A two-dimensional exciton with Rashba coupling in both bands

In effective atomic units, H = ½p² + (σ_xp_y − σ_yp_x) + 0.75(τ_xp_y − τ_yp_x) − 1/r describes the relative motion at zero total momentum, with Pauli matrices σ and τ for the two carriers and no exchange. Enclose E, the lowest level with J_z = L_z + (σ_z + τ_z)/2 = 0 and odd parity under x → −x combined with σ_xτ_x, in the 2D continuum.

Bounds are rounded outwards (lower ones down, upper ones up), and each ε up to which W ≥ 0 is proved is rounded down. Gaps and percentages come from the printed numbers.

The mirror parity makes the two helicities opposite, so the couplings subtract. Without the attraction, H₀ has in this sector the lowest band ½p² − √((0.25p_y)² + (0.25p_x)²). Its minimum is at |p| = 0.25, where the energy is E₀ = −0.25²/2 = −0.03125. Below, a label (m, spin) stands for its normalized projection on the mirror sector, so that m = 0 with ↑↓ has the spinor (|↑↓⟩ − |↓↑⟩)/√2.

Absorbing the coupling into a matrix gauge field costs at most (3.0625 + 3.0625)/2, so the diamagnetic inequality gives E ≥ −2 − 3.0625 = −5.0625. Giving 0.44p² to the attraction puts its lowest level in this sector, n = 1/2, at −2/0.88. Then the band of H₀ − 0.44p² starts at −0.25²/0.24 = −25/96. Together, E ≥ −2.534. From above, the trial function e^(−λr) with n, m, spin = 1/2, 0, ↑↓ has ⟨H⟩ = 0.5λ² − 2λ, and λ = 2 gives E ≤ −2.

To prove E ≥ ε, show that H − ε has no negative eigenvalue. For a share t of the kinetic energy, write H − ε = [t(p² + λ²)/2 − 1/r] + W. The bracket is diagonal in the Sturmians, which are Coulomb functions with the common exponent λ and ⟨1/r⟩ = 1. Its entries are tλn − 1, with n = radial nodes + |m| + ½, so only the first few are negative. If W ≥ 0, then W ≥ WP(PWP)⁻¹PW for any projector P (Aronszajn), and with P on a few Sturmians that leaves a finite matrix. For one function φ, with w = ⟨s, Wφ⟩ on each Sturmian s, the determinant changes sign, so that one negative eigenvalue is lifted, if ⟨φ, Wφ⟩ + Σw²/(tλn − 1) < 0. Sturmians left out of a table have w = 0.

Take t = 0.89, λ = 2 and ε = −2.067. Then the band of H₀ − 0.445p² starts at −0.25²/0.22 = −25/88. That is at least ε + tλ²/2 = −0.287, so W ≥ 0. For the single Sturmian φ with n, m, spin = 1/2, 0, ↑↓,
  Wφ = [0.11/r + 0.067 + (σ_xp_y − σ_yp_x) + 0.75(τ_xp_y − τ_yp_x)]φ.
The table has each operator's element between s and φ at λ = 1. By scaling, w is their sum with the weights 0.067/2 = 0.0335, 1 and 0.75, plus 0.11 for s = φ.
s (n, m, spin) | overlap | σ_xp_y − σ_yp_x | τ_xp_y − τ_yp_x | w | tλn − 1 | w²/(tλn − 1)
1/2, 0, ↑↓ | 1/2 | 0 | 0 | 0.12675 | −0.11 | −0.14605
3/2, 0, ↑↓ | −1/2 | 0 | 0 | −0.016750 | 1.67 | 1.68e-4
3/2, 1, ↓↓ | 0 | √2/2 | −√2/2 | 0.17678 | 1.67 | 0.018713
The last column and ⟨φ, Wφ⟩ = 0.12675 add up to −4.2e-4 < 0. That lifts the bracket's only negative entry, so E ≥ −2.067.

Now P takes all Sturmians with n ≤ N. The upper bound is Rayleigh–Ritz's in the same shells, with its own λ, and both are checked in interval arithmetic.
N | functions | λ | t | lower | upper | gap/binding | seconds, given λ
1/2 | 1 | 2 | 0.89 | −2.0657 | −2.000 | 0.032 | 0.007
3/2 | 3 | 2 | 0.889 | −2.061820 | −2.06155 | 1.3e-4 | 0.009
5/2 | 5 | 2 | 0.889 | −2.0617968 | −2.0617948 | 9.8e-7 | 0.009
The binding energy obeys 2.0305448 ≤ E₀ − E ≤ 2.0305468, and relative gaps use its lower end. The earlier lower bounds fall short of the best upper one by 148% (diamagnetic inequality), 23% (shared kinetic energy) and 0.26% (one-function projection).

Perturbation theory from −2 adds −0.0625 (|m| = 1) at second order. Its total, −2.062500, is below the best lower bound by 0.035% of the binding energy.

At N = 3/2 and λ = 2, a small t leaves more Sturmians with tλn < 1, and a large t makes W ≥ 0 fail sooner:
t | 1/(tλ) | W ≥ 0 is proved up to ε = | lower
0.09 | 5.56 | −0.215 | none found
0.2 | 2.50 | −0.440 | none found
0.5 | 1.00 | −1.063 | −2.06221
0.889 | 0.562 | −2.060 | −2.061820
0.94 | 0.532 | −2.401 | −2.401

The best Ritz function's moments (uncertified), with the first trial's in brackets, are ⟨1/r⟩ ≈ 4.00 (4.00), ⟨r⟩ ≈ 0.500 (0.500), ⟨σ_xp_y − σ_yp_x⟩ ≈ −0.489 (0), ⟨τ_xp_y − τ_yp_x⟩ ≈ 0.489 (0) and ⟨σ·τ⟩ ≈ −2.91 (−3.00). The weights of abs(m) = 0 and 1 are 0.9779 and 0.0221.

Other levels, bounded the same way:
sector | level | lower | upper | level − E ≥ | ≤
J_z = 0, even mirror parity | 1 | −4.4036 | −4.4035 | −2.3419 | −2.3417
J_z = 1 | 1 | −3.7294 | −3.7293 | −1.6677 | −1.6675
J_z = 2 | 1 | −2.2289 | −2.2288 | −0.1672 | −0.1670

Varying a factor on the coupling:
factor | E₀ | binding at least | at most
0.3 | −0.002813 | 2.0028 | 2.0029
0.7 | −0.01531 | 2.0151 | 2.0152
1 | −0.03125 | 2.0305 | 2.0306
1.4 | −0.06125 | 2.0586 | 2.0587